Building the Kantorovich potential of four electrons on 11 sites of a kagome lattice

A finite lattice model has four electrons, at most one per site. Along two unit vectors at 60°, the sites are A (3,0), B (1,1), C (3,1), D (1,2), E (2,2), F (3,2), G (1,3), H (0,4), J (1,4), K (2,4), L (1,5):

     A
  B   C
   D E F
    G
   H J K
      L

The Coulomb pair energy 36/r is rounded to w = 36, 21, 18, 14, 12, 10, 10, 9, 8 at squared distances r² = 1, 3, 4, 7, 9, 12, 13, 16, 19. The mean occupations are ρ = A 0.2, B 0.2, C 0.4, D 0.4, E 0.6, F 0.4, G 0.6, H 0.4, J 0.4, K 0.2, L 0.2. A plan is a mixture of configurations (lists of occupied sites) with these means, and V is the least mean repulsion of any plan. No quantum state with these occupations has less.

The pair energies are
   B  C  D  E  F  G  H  J  K  L
A 21 36 18 21 18 14 10 10 10  8
B    18 36 21 14 18 14 12 10  9
C       21 36 36 18 12 14 14 10
D          36 18 36 21 18 14 12
E             36 36 18 21 18 14
F                21 14 18 21 14
G                   36 36 21 18
H                      36 18 21
J                         36 36
K                            36

Given any potential u on the sites, call a configuration's repulsion minus its sum of u its net energy. If c is the lowest of the 330 net energies, averaging gives V ≥ c + Σ u_i ρ_i. Start from the Hartree potential Σ_{j≠i} w_ij ρ_j, rounded: u = A 66, B 69, C 81, D 90, E 95, F 82, G 95, H 78, J 87, K 76, L 67. The lowest are ADFJ, CDHK, with c = 100 − 66 − 90 − 82 − 87 = −225, so V ≥ −225 + 336.8 = 111.8.

If every lowest configuration has at most k electrons in a set S, but ρ(S) > k, raising u on S by δ gains δ(ρ(S) − k), until a fuller configuration ties. Each step scans many sets for an S with a large gain. It lists the configurations that are lowest, then one that ties with them soonest and its present net energy.
1. S = CEFGHJ has ρ = 2.8 but gets 2 from ADFJ, CDHK. BCGJ has 3 there, at 116 − 69 − 81 − 95 − 87 = −216, so δ = 9. Now u = (66, 69, 90, 90, 104, 91, 104, 87, 96, 76, 67), c = −243, V ≥ 119.
2. S = DEG has ρ = 1.6 but gets 1 from ADFJ, BCGJ, CDHK. CDGJ has 2 there, at 143 − 90 − 90 − 104 − 96 = −237, so δ = 6. Now u = (66, 69, 90, 96, 110, 91, 110, 87, 96, 76, 67), c = −249, V ≥ 122.6.
3. S = EFGH has ρ = 2 but gets 1 from ADFJ, BCGJ, CDGJ, CDHK. BFGJ has 2 there, at 119 − 69 − 91 − 110 − 96 = −247, so δ = 2. Now u = (66, 69, 90, 96, 112, 93, 112, 89, 96, 76, 67), c = −251, V ≥ 124.6.
4. S = ABDEGH has ρ = 2.4 but gets 2 from ADFJ, BCGJ, BFGJ, CDGJ, CDHK, CEHK. AEGJ has 3 there, at 138 − 66 − 112 − 112 − 96 = −248, so δ = 3. Now u = (69, 72, 90, 99, 115, 93, 115, 92, 96, 76, 67), c = −257, V ≥ 125.8.
5. S = ABCDEFGHL has ρ = 3.4 but gets 3 from ADFJ, AEGJ, AEHK, BCGJ, BFGJ, CDGJ, CDHK, CEHK, DEHK. AEGH has 4 there, at 135 − 69 − 115 − 115 − 92 = −256, so δ = 1. Now u = (70, 73, 91, 100, 116, 94, 116, 93, 96, 76, 68), c = −260, V ≥ 126.2.

The lowest configurations can now be mixed into ρ, and such a plan attains the bound:
probability | configuration | repulsion | sum of u
0.2 | AEGJ | 21 + 14 + 10 + 36 + 21 + 36 = 138 | 398
0.2 | BFGJ | 14 + 18 + 12 + 21 + 18 + 36 = 119 | 379
0.2 | CDGL | 21 + 18 + 10 + 36 + 12 + 18 = 115 | 375
0.2 | CEHK | 36 + 12 + 14 + 18 + 18 + 18 = 116 | 376
0.2 | DEFH | 36 + 18 + 21 + 36 + 18 + 14 = 143 | 403
Hence V = 0.2·138 + 0.2·119 + 0.2·115 + 0.2·116 + 0.2·143 = 126.2, which is 42.32 below the mean field, Σ_{i<j} w_ij ρ_i ρ_j = 168.52. Relative to that 42.32, the gap was 34% initially, 17% after step 1, 3.8% after step 3 and 0.95% after step 4.

Other starting points would have given:
trial potential | u, rounded | lowest | V ≥ | gap
zero | 0, 0, 0, 0, 0, 0, 0, 0, 0, 0, 0 | ABHK, ABHL | 83 | 102%
the Fermi–Amaldi potential, 3/4 of Σ_{j≠i} w_ij ρ_j | 49, 52, 61, 68, 71, 62, 71, 59, 66, 57, 50 | ADFJ, CDHK | 108.2 | 43%
the potential of ρ less the one unit of charge nearest the site (its own first) | 43, 46, 60, 69, 81, 60, 80, 57, 66, 50, 41 | ADFJ | 119.4 | 16%